A Schur complement for hard-core bosons on a ring of eight sites

The bonds ⟨ij⟩ are 1–2, 1–8, 2–3, 3–4, 4–5, 5–6, 6–7, 7–8. N bosons, at most one to a site, have H = Σ [V nᵢnⱼ − t(bᵢ†bⱼ + bⱼ†bᵢ)]. Enclose the lowest eigenvalue E₀ for
  (a) N = 3; t = 2; V = 1
  (b) N = 3; t = 1; V = 3
  (c) N = 3; t = 3; V = −1

Bounds, including intermediate ones, are rounded outwards (lower ones down, upper ones up). Percentages come from the rounded numbers as printed.

(a) No off-diagonal element is positive, so by Perron–Frobenius some ground state is nonnegative and has every symmetry. Up to the site permutations (1 2 3 4 5 6 7 8) and (1 3)(4 8)(5 7), the amplitudes (with their weights) are ψ₁ on 11100000 (8), ψ₂ on 11010000 (16), ψ₃ on 11001000 (16), ψ₄ on 10101000 (8), ψ₅ on 10100100 (8). The weight w counts the configurations that share an amplitude. H is symmetric for the squared norm Σ wψ², and ⟨H⟩ = Σ wψ(Hψ)/Σ wψ². On the amplitudes, H acts as
  (Hψ)₁ = 2ψ₁ − 4ψ₂
  (Hψ)₂ = −2ψ₁ − ψ₂ − 2ψ₃ − 2ψ₄
  (Hψ)₃ = −2ψ₂ − ψ₃ − 2ψ₄ − 2ψ₅
  (Hψ)₄ = −4ψ₂ − 4ψ₃ − 4ψ₅
  (Hψ)₅ = −4ψ₃ − 4ψ₄ − 4ψ₅

Single out ψ₅, which has the lowest diagonal entry. Call its index a, and write Hₐₖ for the coefficient of ψₖ in (Hψ)ₐ. The block Q of the other amplitudes has no positive off-diagonal element. So for any positive vector u, it exceeds the diagonal matrix of the ratios dₖ = (Qu)ₖ/uₖ by a sum of squares. Eliminating those amplitudes then proves H ≥ E, if E is below every dₖ and Σₖ HₐₖHₖₐ/(dₖ − E) ≤ Hₐₐ − E. With u = (1, …, 1) the ratios are −2, −7, −5, −8, and E = −10.9 passes:
  8/(−5 + 10.9) + 16/(−8 + 10.9) ≤ 6.8732 ≤ −4 + 10.9 = 6.9.

With u = (5, 14, 20, 31) the ratios are −46/5, −9, −11/2, −136/31, and E = −9.33 passes:
  8/(−11/2 + 9.33) + 16/(−136/31 + 9.33) ≤ 5.3258 ≤ −4 + 9.33 = 5.33.

For an upper bound, ψ = (1, 4, 6, 9, 11) has Hψ = (−14, −36, −54, −84, −104) and ⟨H⟩ = (−112 − 2304 − 5184 − 6048 − 9152)/(8 + 256 + 576 + 648 + 968) = −2850/307 ≤ −9.2833. Second-order perturbation theory, Hₐₐ − Σₖ HₐₖHₖₐ/(Hₖₖ − Hₐₐ), gives −4 − 8/3 − 4 ≈ −10.667, provably too low.

Hence −9.33 ≤ E₀ ≤ −9.2833, a gap of 0.50% of the trial energy's depth below the best unsymmetrized configuration (at 0). Numerically (uncertified) E₀ ≈ −9.2933, so the lower bound has 79% of the slack.

(b) Now
  (Hψ)₁ = 6ψ₁ − 2ψ₂
  (Hψ)₂ = −ψ₁ + 2ψ₂ − ψ₃ − ψ₄
  (Hψ)₃ = −ψ₂ + 2ψ₃ − ψ₄ − ψ₅
  (Hψ)₄ = −2ψ₂ − 2ψ₃ − 2ψ₅
  (Hψ)₅ = −2ψ₃ − 2ψ₄ − 2ψ₅

Single out ψ₅. With u = (1, …, 1) the ratios are 4, −1, 0, −4, and E = −5.39 passes:
  2/(0 + 5.39) + 4/(−4 + 5.39) ≤ 3.2488 ≤ −2 + 5.39 = 3.39.

With u = (1, 2, 3, 7) the ratios are 2, −7/2, −1, −10/7, and E = −4.13 passes:
  2/(−1 + 4.13) + 4/(−10/7 + 4.13) ≤ 2.1197 ≤ −2 + 4.13 = 2.13.

For an upper bound, ψ = (1, 4, 7, 16, 22) has Hψ = (−2, −16, −28, −66, −90) and ⟨H⟩ = (−16 − 1024 − 3136 − 8448 − 15840)/(8 + 256 + 784 + 2048 + 3872) = −3558/871 ≤ −4.0849. Second-order perturbation theory gives −2 − 1/2 − 2 = −4.5, provably too low.

Hence −4.13 ≤ E₀ ≤ −4.0849, a gap of 1.1% of the trial energy's depth below the best unsymmetrized configuration (at 0). Numerically E₀ ≈ −4.0858, so the lower bound has 98% of the slack.

(c) Now
  (Hψ)₁ = −2ψ₁ − 6ψ₂
  (Hψ)₂ = −3ψ₁ − 4ψ₂ − 3ψ₃ − 3ψ₄
  (Hψ)₃ = −3ψ₂ − 4ψ₃ − 3ψ₄ − 3ψ₅
  (Hψ)₄ = −6ψ₂ − 6ψ₃ − 6ψ₅
  (Hψ)₅ = −6ψ₃ − 6ψ₄ − 6ψ₅

Single out ψ₅. With u = (1, …, 1) the ratios are −8, −13, −10, −12, and E = −16.61 passes:
  18/(−10 + 16.61) + 36/(−12 + 16.61) ≤ 10.5323 ≤ −6 + 16.61 = 10.61.

With u = (3, 5, 6, 8) the ratios are −12, −71/5, −21/2, −33/4, and E = −15.13 passes:
  18/(−21/2 + 15.13) + 36/(−33/4 + 15.13) ≤ 9.1203 ≤ −6 + 15.13 = 9.13.

For an upper bound, ψ = (2, 4, 5, 7, 8) has Hψ = (−28, −58, −77, −102, −120) and ⟨H⟩ = (−448 − 3712 − 6160 − 5712 − 7680)/(32 + 256 + 400 + 392 + 512) = −2964/199 ≤ −14.8944. Second-order perturbation theory gives −6 − 9 − 6 = −21, provably too low.

Hence −15.13 ≤ E₀ ≤ −14.8944, a gap of 1.8% of the trial energy's depth below the best unsymmetrized configuration (at −2). Numerically E₀ ≈ −14.9060, so the lower bound has 95% of the slack.